Ground-state conditions that use the Hamiltonian: 5 electrons in 6 orbitals of BeS⁺ at 3.50 Å

BeS⁺, with its nuclei 3.50 Å apart along z. We keep 5 electrons in 6 localized ROHF/cc-pVTZ orbitals of the doublet, and freeze the other 14. Filled in the mean field: 1 = px(S), 2 = σ(Be–S). Half filled: 3 = py(S). Empty: 4 = σ*(Be–S), 5 = outer px(S), 6 = outer d(S). Outer orbitals lie beyond the valence shells.

H = Σ h_pq E_pq + ½ Σ (pq|rs)(E_pq E_rs − δ_qr E_ps), where E_pq = a_p†a_q + b_p†b_q, and a and b annihilate up and down electrons. Our bounds are for this finite model, defined by these rounded integrals, with h_pq = h_qp, (pq|rs) = (qp|rs) = (rs|pq) and all others zero. All energies are in millihartree.
h11 = −1997, h22 = −1539, h33 = −2009, h44 = −1781, h55 = −1084, h66 = −1316, h15 = −235, h24 = 323, h26 = 68, h46 = −72
(11|11) = 486, (11|22) = 237, (11|33) = 438, (11|44) = 354, (11|55) = 366, (11|66) = 457, (22|22) = 300, (22|33) = 239, (22|44) = 278, (22|55) = 209, (22|66) = 240, (33|33) = 501, (33|44) = 358, (33|55) = 341, (33|66) = 420, (44|44) = 349, (44|55) = 284, (44|66) = 355, (55|55) = 311, (55|66) = 346, (66|66) = 453
(12|12) = 8, (13|13) = 27, (14|14) = 20, (15|15) = 61, (16|16) = 88, (23|23) = 8, (24|24) = 104, (25|25) = 4, (26|26) = 15, (34|34) = 20, (35|35) = 9, (36|36) = 21, (45|45) = 5, (46|46) = 36, (56|56) = 17
(11|15) = 98, (11|24) = −121, (11|26) = −17, (11|46) = 13, (22|15) = 24, (22|24) = 23, (22|26) = −15, (22|46) = 24, (33|15) = 93, (33|24) = −123, (33|26) = −19, (33|46) = 17, (44|15) = 64, (44|24) = −71, (44|26) = −17, (44|46) = 20, (55|15) = 52, (55|24) = −79, (55|26) = −10, (55|46) = 8, (66|15) = 86, (66|24) = −120, (66|26) = −20, (66|46) = 16
(12|14) = −12, (12|16) = 1, (12|45) = −3, (12|56) = −3, (13|35) = 10, (14|16) = −3, (14|25) = −2, (14|45) = 5, (14|56) = 2, (15|24) = −36, (15|26) = −7, (15|46) = 8, (16|25) = −4, (16|45) = −1, (16|56) = 17, (23|34) = −12, (23|36) = −2, (24|26) = 9, (24|46) = −2, (25|45) = −3, (25|56) = 1, (26|46) = −22, (34|36) = 3

We want to raise a lower bound on the energy E of the lowest doublet by using that it is an eigenstate, and not just any state. The variational 2-RDM (two-electron reduced density matrix) lower bound, or bootstrap, is a semidefinite program. Its unknowns are the one- and two-body moments (expectation values), and it minimizes ⟨H⟩ under conditions that the true state meets. The moments that it finds, the minimizer, need not be those of any state. They can be taken real, and averaged over spin rotations and the changes of orbitals' signs that leave H unchanged. For an open shell, averaging over rotations makes the program smaller but the bound weaker. They obey the sum rules ⟨N⟩ = 5, ⟨E_pq N⟩ = 5⟨E_pq⟩ and ⟨S²⟩ = ¾. The usual conditions are ⟨O†O⟩ ≥ 0 for every O that removes two electrons (the P condition), adds two (Q) or moves one (G), and each splits into a singlet and a triplet block by the spin of O. We first tried the removal and attachment conditions below on top of P, Q and G, with thresholds just under the exact ones, but together they closed under 1% of the gap. So, to give them more to do, we start with Q alone. At each step we try further conditions, going on to larger ones, up to a limit, if none gains much. We shortlist them by their results, and from that list keep the cheapest that gains at least two thirds as much as the best.

For orbital 1, say, α1 = a1†a1, β1 = b1†b1, α1′ = 1 − α1, n1 = E11, m1 = 2 − n1, q1 = n1 − 1, S1 is its spin, and s1 and d1 project on single and double occupation. A configuration lists the number of electrons in each orbital. The upper bound comes from a trial state, here the lowest doublet eigenvector, at −6117.832. Its main configurations, with their weights rounded down, are 221000 62.8%, 211100 19.4%, 201200 16.3%, 111110 0.34%, 021002 0.26%, 021200 0.16%. Numbers are computed in floating point unless they are called proved. Proved bounds are rounded outwards. Unproved energies and gains can be off by 1 in their last digit, as we round them so that they add up. Working uses the printed numbers, an expectation value given without working uses the unrounded moments, and a 0 may be a small number rounded.

Erdahl's T1 condition is ⟨O†O + OO†⟩ ≥ 0 for any sum O of products of three annihilators. The three-body terms cancel.
If O takes the state into sectors whose energies are all at least E + Δ, then ⟨O†[H, O]⟩ ≥ Δ⟨O†O⟩. With O a combination of single annihilators (removal) or creators (attachment), this is a matrix condition on the two-body moments, as in the extended Koopmans theorem.

We need proved thresholds Δ. The trial state proves E ≤ −6117.832, and P, Q, G and all of T1 prove these bounds on the neighbouring sectors, all rounded outwards.
Removing an electron gives a singlet, at least −5550.614, or a triplet, at least −5624.491. So removal energies are at least −5624.491 − (−6117.832) ≥ 493.
Adding an electron gives a singlet, at least −6346.382, or a triplet, at least −6396.365. So attachment energies are at least −6396.365 − (−6117.832) ≥ −279.

Step 1. Q alone gives −8043.922, which leaves a gap of 1926.090. We show a few of the moments, rounded, in units of 10⁻³. We mostly pick ones that differ a lot from the trial state's, or that a test below depends on.
moment | meaning | trial state | minimizer
d4 | σ*(Be–S) doubly occupied | 167 | 993
d5 | outer px(S) doubly occupied | 2 | 2689
n4 | electrons in σ*(Be–S) | 534 | 1985
n5n6 | electrons in outer px(S) times electrons in outer d(S) | 0 | 4000
S5·S6 | spin correlation of outer px(S) and outer d(S) | 0 | 3351
E51² | a pair from px(S) to outer px(S) | −90 | −4115
E61² | a pair from px(S) to outer d(S) | −129 | −1330
Against the trial state, the minimizer changes the terms of H that move no electrons by −1650.75. Among the others, it saves most on moving a pair from px(S) to outer px(S) (−245.51), then a pair from px(S) to outer d(S) (−105.65), then an electron from px(S) to outer px(S) (−76.12).

The largest Δ at which each condition holds in the trial state is 521 for removal and −275 for attachment, and in the minimizer 429 and 202. That leaves out the eigenvectors of the right-hand side's matrix with eigenvalues under 0.0001.

At each step we search separately for broken removal and attachment inequalities, and reserve up to two numbered tests for them in this step, and up to one in each later step, even if other kinds of test promise more. To find the other numbered tests, we scan thousands of simple inequalities at the minimizer, and pick a few that it breaks, favouring short ones with a large estimated gain.

(1) This tests the energy of removing an electron from σ(Be–S) and σ*(Be–S), with O = b2 + b4. We write out the commutator's largest terms, with the moments as plain numbers, and add the others last.
⟨O†[H, O]⟩ = ⟨539 − 102 n4n5 − 129.5 n5 − 278 d4 − 115.5 q3n4 − 118 q3 − 114 n4n6 + …⟩ = 539 − 102(−4.5143) − 129.5(−2.2603) − 278(0.9932) − 115.5(1.9819) − 118(0.9986) − 114(−0.9127) + 83.55 ≈ 856.91
⟨O†O⟩ = ⟨1 − ½ m2 + ½ n4 + E42⟩ = 1.9981
With Δ = 493, ⟨O†[H, O]⟩ − Δ⟨O†O⟩ = 856.91 − 493(1.9981) ≈ −128.15, which is impossible. The trial state gives 139.08. Mixing in 128.15/267.23 ≈ 48% of the trial state would repair it, so alone it can close at most that much of the gap.

(2) X = α3 + β5 − β6 takes integer values, so X(X − 1) ≥ 0.
⟨½X(X − 1)⟩ = ⟨β6 + α3β5 − α3β6 − β5β6⟩ = −221 + (−1131) − (−221) − 2117 = −3248, which is impossible. The trial state gives 5.5.

T2 is like T1, but for products of a creator followed by two annihilators. Braces limit O to some orbitals. Three sets in braces give the orbitals for each of O's three factors. Doublet or quartet limits O to that spin. We can ask that a few orbitals have a positive reduced density matrix, with only the electron numbers and spins that the other orbitals can complete. Its higher moments are new unknowns, shared with any other condition on those orbitals.
A condition's cost is its number of Lagrange multipliers: one for an equation or inequality, and r(r + 1)/2 for each spin block with r rows, which makes 2034 for P, Q and G. Its least eigenvalue is that of its matrix at the current minimizer, in the moments' units, with a row for each distinct product of operators. Its gain is the rise in the bound when we add it and solve again. A density matrix has a row for each allowed state. Higher moments are chosen to make the least eigenvalue as large as possible, even where kept conditions share them.
To search for good orbitals for a type of condition, we estimate the gains of many choices, solve with up to three of the most promising, and list the best. Other candidates may just take the orbitals of a numbered test. In all we solve with 14 conditions, and list 11.
condition | cost | least eigenvalue | gain
(2) alone | 1 | – | 535.563
(1) alone | 1 | – | 108.067
removal energies ≥ 493 | 21 | – | 133.180
attachment energies ≥ −279 | 21 | – | 0.000
T1 on {5}{1,5}{2,3} | 24 | −1305 | 327.384
quartet T2 on {3,5,6} | 45 | −4752 | 862.556
density matrix of {3,5,6} | 104 | −658 | 1136.639
triplet P | 120 | −1268 | 1101.573
singlet P | 231 | −2359 | 1319.775
triplet G | 666 | −4870 | 1746.912
singlet G | 666 | −7023 | 1535.788
We keep singlet P, and the gap falls to 606.315.

Step 2.
moment | meaning | trial state | minimizer
n5 | electrons in outer px(S) | 10 | −873
n5n6 | electrons in outer px(S) times electrons in outer d(S) | 0 | 1757
S1·S5 | spin correlation of px(S) and outer px(S) | −4 | −632
E51 | an electron from px(S) to outer px(S) | −79 | −25
E64n5 | an electron from σ*(Be–S) to outer d(S), times electrons in outer px(S) | 1 | −717

(3) This tests the energy of removing an electron from σ*(Be–S) and outer d(S), with O = −b4 + b6.
⟨O†[H, O]⟩ = ⟨−392.5 E64m1 − 164.75 n5n6 + 307 E64n5 + 152.25 n4 + 103.25 m2n4 − 136.75 n4n5 − 329 d4 + …⟩ = −392.5(−0.8558) − 164.75(1.7574) + 307(−0.7172) + 152.25(1.4283) + 103.25(1.4508) − 136.75(−1.073) − 329(0.4314) + 99.83 ≈ 298.08
⟨O†O⟩ = ⟨½ n4 + ½ n6 − E64⟩ = 0.9203
With Δ = 493, ⟨O†[H, O]⟩ − Δ⟨O†O⟩ = 298.08 − 493(0.9203) ≈ −155.63, which is impossible. The trial state gives 45.14. So alone it can close at most 155.63/200.77 ≈ 78% of the gap.

(4) The spin of outer px(S) can't pair fully with px(S) and py(S) at once. They have spin j ≤ 1, and its product with a spin ½ is at least −(j + 1)/2. So S5·(S1 + S3) ≥ −s5.
⟨s5 + S1·S5 + S3·S5⟩ = −899 + (−632) + (−168) = −1699, which is impossible. The trial state gives 0.6.

The stability condition is ⟨[O†, [H, O]]⟩ ≥ 0 for every combination O of the E_pq, which keeps N and S and so can't lower the energy.
We solve with 15 conditions, and list 11.
condition | cost | least eigenvalue | gain
(3) alone | 1 | – | 16.881
removal energies ≥ 493 | 21 | – | 18.554
attachment energies ≥ −279 | 21 | – | 0.000
quartet T2 on {1,5,6} | 45 | −1036 | 308.776
(4) for every choice of orbitals | 60 | – | 370.868
T1 on {1,2}{1,5}{1,2,4} | 101 | −815 | 162.826
density matrix of {1,3,5} | 104 | −57 | 78.696
triplet P | 120 | −840 | 527.548
triplet G | 666 | −843 | 494.579
stability condition | 666 | – | 0.000
singlet G | 666 | −1759 | 351.723
We keep (4) for every choice of orbitals, and the gap falls to 235.447.

Step 3.
moment | meaning | trial state | minimizer
m1 | holes in px(S) | 22 | 1001
n4 | electrons in σ*(Be–S) | 534 | 1286
E51 | an electron from px(S) to outer px(S) | −79 | 31
E51m2 | an electron from px(S) to outer px(S), times holes in σ(Be–S) | −67 | −972
E51n6 | an electron from px(S) to outer px(S), times electrons in outer d(S) | 0 | −987

(5) This tests the energy of removing an electron from px(S) and outer px(S), with O = −2 b1 + 3 b5.
⟨O†[H, O]⟩ = ⟨2476 + 1850 E51n6 − 1007 n4 − 1182 E51m2 + 788 m2 − 1170 q3 − 560 m1 + …⟩ = 2476 + 1850(−0.9866) − 1007(1.2858) − 1182(−0.9725) + 788(0.844) − 1170(0.5221) − 560(1.001) + 145.74 ≈ 144.88
⟨O†O⟩ = ⟨4 − 2 m1 + (9/2) n5 − 6 E51⟩ = 1.9275
With Δ = 493, ⟨O†[H, O]⟩ − Δ⟨O†O⟩ = 144.88 − 493(1.9275) ≈ −805.38, which is impossible. The trial state gives 173.31. So alone it can close at most 805.38/978.69 ≈ 82% of the gap.

(6) This tests the amplitude for moving an electron from px(S) to outer px(S) with the T1 operators u = a1a2b2, v = a2b2a5, w = a2b4a5 and x = b2a4a5, writing (u,v) for ⟨u†v + vu†⟩.
(u,u) = ⟨α1α2β2 + α1′α2′β2′⟩ = ⟨1 − α1′ − α2′ − β2′ + α1′α2′ + α1′β2′ + α2′β2′⟩ = 1000 − 501 − 422 − 422 + 237 + 346 + 2 = 240
(v,v) = ⟨α2β2α5 + α2′β2′α5′⟩ = ⟨α5 + α2′β2′ − α2′α5 − β2′α5⟩ = 13 + 2 − (−13) − (−22) = 50
(w,w) = ⟨α2β4α5 + α2′β4′α5′⟩ = ⟨α2′ − α2′β4 − α2′α5 + β4α5⟩ = 422 − 415 − (−13) + 14 = 34
(x,x) = ⟨β2α4α5 + β2′α4′α5′⟩ = ⟨β2′ − β2′α4 − β2′α5 + α4α5⟩ = 422 − 415 − (−22) + 6 = 35
(u,v) = ⟨a5†a1 − a5†a1α2′ − a5†a1β2′⟩ = 16 − (−283) − (−203) = 502
(u,w) = ⟨a5†b4†b2a1⟩ = 100
(u,x) = ⟨a4†a5†a2a1⟩ = −91
(v,w) = ⟨−b4†b2α2′ + b4†b2α5⟩ = −0 + (−71) = −71
(v,x) = ⟨a4†a2β2′ − a4†a2α5⟩ = 0 − (−171) = 171
(w,x) = ⟨−a2†b4†b2a4⟩ = 6
For O = 2u − 2v − w + x, (O,O) = 4(240) + 4(50) + 34 + 35 − 8(502) − 4(100) + 4(−91) + 4(−71) − 4(171) − 2(6) = −4531, which is impossible. The trial state gives 2670. So alone it can close at most 4531/7201 ≈ 63% of the gap.

We solve with 13 conditions, and list 9.
condition | cost | least eigenvalue | gain
(5) alone | 1 | – | 52.359
(6) alone | 1 | – | 40.880
removal energies ≥ 493 | 21 | – | 78.639
attachment energies ≥ −279 | 21 | – | 0.000
T1 on {2}{1,5}{2,4} | 24 | −568 | 110.868
quartet T2 on {1,2,5} | 45 | −336 | 27.931
triplet P | 120 | −466 | 164.766
triplet G | 666 | −444 | 125.361
singlet G | 666 | −1401 | 228.607
The last addition has raised the gain of removal energies ≥ 493 from 18.554 to 78.639. We keep triplet P, and the gap falls to 70.681.

Step 4.
moment | meaning | trial state | minimizer
m1 | holes in px(S) | 22 | 161
m1m2 | holes in px(S) times holes in σ(Be–S) | 13 | 373
m1q3 | holes in px(S) times excess electrons in py(S) | 0 | 140
E51 | an electron from px(S) to outer px(S) | −79 | −120
E51q3 | an electron from px(S) to outer px(S), times excess electrons in py(S) | 0 | −311
Against the trial state, the minimizer changes the terms of H that move no electrons by +55.00. Among the others, it saves most on moving an electron from px(S) to outer px(S) (−51.71), then two electrons from px(S) and σ(Be–S) to σ*(Be–S) and outer px(S) (−41.60), then two electrons from px(S) and σ*(Be–S) to σ(Be–S) and outer px(S) (−15.52).

(7) This tests the amplitude for moving an electron from px(S) to outer px(S) with the T1 operators u = a1a3b3 and v = a3b3a5.
(u,u) = ⟨α1α3β3 + α1′α3′β3′⟩ = ⟨α1′ − α1′α3 − α1′β3 + α3β3⟩ = 80 − 77 − 73 + 0 = −70, which is already impossible
(v,v) = ⟨α3β3α5 + α3′β3′α5′⟩ = ⟨1 − α3 − β3 − α5 + α3β3 + α3α5 + β3α5⟩ = 1000 − 500 − 500 − 52 + 0 + 23 + 33 = 4
(u,v) = ⟨−a5†a1 + a5†a1α3 + a5†a1β3⟩ = −(−60) + (−99) + (−117) = −156
For O = u + v, (O,O) = −70 + 4 + 2(−156) = −378, which is impossible. The trial state gives 0.

(8) This tests the amplitude for moving an electron from px(S) to outer px(S) with the G operators u = b1†b5, v = α3 and w = β3′.
⟨u†u⟩ = ⟨β1′β5⟩ = 52
⟨v†v⟩ = ⟨α3⟩ = 500
⟨w†w⟩ = ⟨β3′⟩ = ⟨1 − β3⟩ = 1000 − 500 = 500
⟨u†v⟩ = ⟨b5†b1α3⟩ = −117
⟨u†w⟩ = ⟨b5†b1 − b5†b1β3⟩ = −60 − (−99) = 39
⟨v†w⟩ = ⟨α3 − α3β3⟩ = 500 − 0 = 500
For O = u + v − w, ⟨O†O⟩ = 52 + 500 + 500 + 2(−117) − 2(39) − 2(500) = −260, which is impossible. The trial state gives 4.8.

We solve with 13 conditions, and list 9.
condition | cost | least eigenvalue | gain
(8) alone | 1 | – | 6.370
attachment energies ≥ −279 | 21 | – | 0.000
removal energies ≥ 493 | 21 | – | 19.755
quartet T2 on {1,2,5} | 45 | −133 | 8.284
(7) for every choice of orbitals | 60 | – | 12.671
density matrix of {1,3,5} | 104 | −14 | 25.880
T1 on {3}{1,5}{2,3,4,5} | 106 | −193 | 20.398
triplet G | 666 | −85 | 22.229
singlet G | 666 | −431 | 65.453
We keep singlet G, and the gap falls to 5.228.

Step 5. The unit is now 10⁻⁴.
moment | meaning | trial state | minimizer
m2 | holes in σ(Be–S) | 5312 | 4771
n5n6 | electrons in outer px(S) times electrons in outer d(S) | 1 | 39
S2·S3 | spin correlation of σ(Be–S) and py(S) | −1474 | −802
S3·S4 | spin correlation of py(S) and σ*(Be–S) | 117 | 641
E42² | a pair from σ(Be–S) to σ*(Be–S) | −6470 | −6988

(9) An orbital that is empty or doubly occupied acts as a spin ½ (Anderson's pseudospin), which adding a pair flips. W = ¼[(n5 − 1)(n6 − 1) + (E56² + E65²)] is a product of the pseudospins of outer px(S) and outer d(S). It is ¼ or −¾ if neither is singly occupied, and otherwise 0. So W ≤ ¼(1 − s5).
⟨¼(1 − s5) − W⟩ = ⟨¼ n6 + ½ d5 − ¼ n5n6 − ½ E65²⟩ = ¼(106) + ½(29) − ¼(39) − ½(77) = −7.25, which is impossible. The trial state gives 3.2. So alone it can close at most 7.25/10.45 ≈ 69% of the gap.

(10) While σ(Be–S) holds one electron, the other orbitals have spin 0 or 1, to make ½ in all. Then S2·S = ½(S² + S2² − (S − S2)²) is ¾ or −¼. So S2·S ≥ −¼ s2.
⟨S2·S⟩ = ⟨¾ s2 + S1·S2 + S2·S3 + S2·S4 + S2·S5 + S2·S6⟩ = ¾(1179) + (−377) + (−802) + (−377) + 3 + 3 ≈ −666
⟨¼ s2 + S2·S⟩ = ¼(1179) + (−666) ≈ −371, which is impossible. The trial state gives 380. So alone it can close at most 371/751 ≈ 49% of the gap.

We solve with 21 conditions, and list 12. From a long list like this one we also drop some at random, but never the best of all.
condition | cost | least eigenvalue | gain
(9) alone | 1 | – | 0.104
(10) alone | 1 | – | 0.538
quartet T2 on {1,6} | 3 | −2.0 | 0.043
T1 on {3}{2,4}{2,4} | 11 | −418 | 0.425
removal energies ≥ 493 | 21 | – | 0.000
attachment energies ≥ −279 | 21 | – | 0.000
(9) for every choice of orbitals | 30 | – | 0.140
density matrix of {1,3,5} | 104 | −2.9 | 0.815
density matrix of {2,3,4} | 104 | −63 | 1.782
quartet T2 on {1,2,4}†{1,3,4}{2,3,4} | 171 | −161 | 1.131
T1 on {2,3}{2,5}{1,2,4} | 199 | −373 | 0.674
triplet G | 666 | −95 | 0.775
The last addition has cut the gain of removal energies ≥ 493 from 19.755 to 0.000. We keep the density matrix of {2,3,4}, and the gap falls to 3.446.

How much does the threshold matter? The least removal energy, from the sectors' lowest eigenvalues, is 493.5. We impose the removal condition with several thresholds, valid or not.
Δ | bound at the start | with our other additions
393 | −8043.922 | −6121.278
493 | −7910.742 | −6121.278
525 | −7836.150 | −6121.195
550 | −7784.854 | −6120.736
620 | −7579.792 | over 100 above the trial state
From Δ = 620 on, a result lies above the trial state's −6117.832. So a threshold that is only guessed can give a false bound.

T2′ extends T2 by letting each of its two squares add its own single annihilators, on any of the same orbitals, to O.
Our five additions cost 1181. Leaving out each addition in turn would lose 17.841, 5.111, 1.472, 56.026 and 1.782. For comparison, P, Q and G leave 5.750 alone, or 0.073 with all of T2′.

For the member of the multiplet with Sz = S, which S₊ annihilates, instead of the average over rotations, P, Q and G alone would cost 5772 and leave an energy gap of 1.762.

For the conditions that we kept, the Lagrange multipliers write H as a constant plus terms with nonnegative expectation values (a sum-of-squares certificate, too long to print). Rounding them and the trial state, checking in exact arithmetic and rounding the result outwards proves −6121.278 ≤ E ≤ −6117.832.
Evaluating the certificate in the trial state shows where the remaining gap is, rounded so as to add up: 0.894 in Q, 0.628 in singlet P, 0.333 in (4) for every choice of orbitals, 0.292 in triplet P, 1.117 in singlet G and 0.182 in the density matrix of {2,3,4}.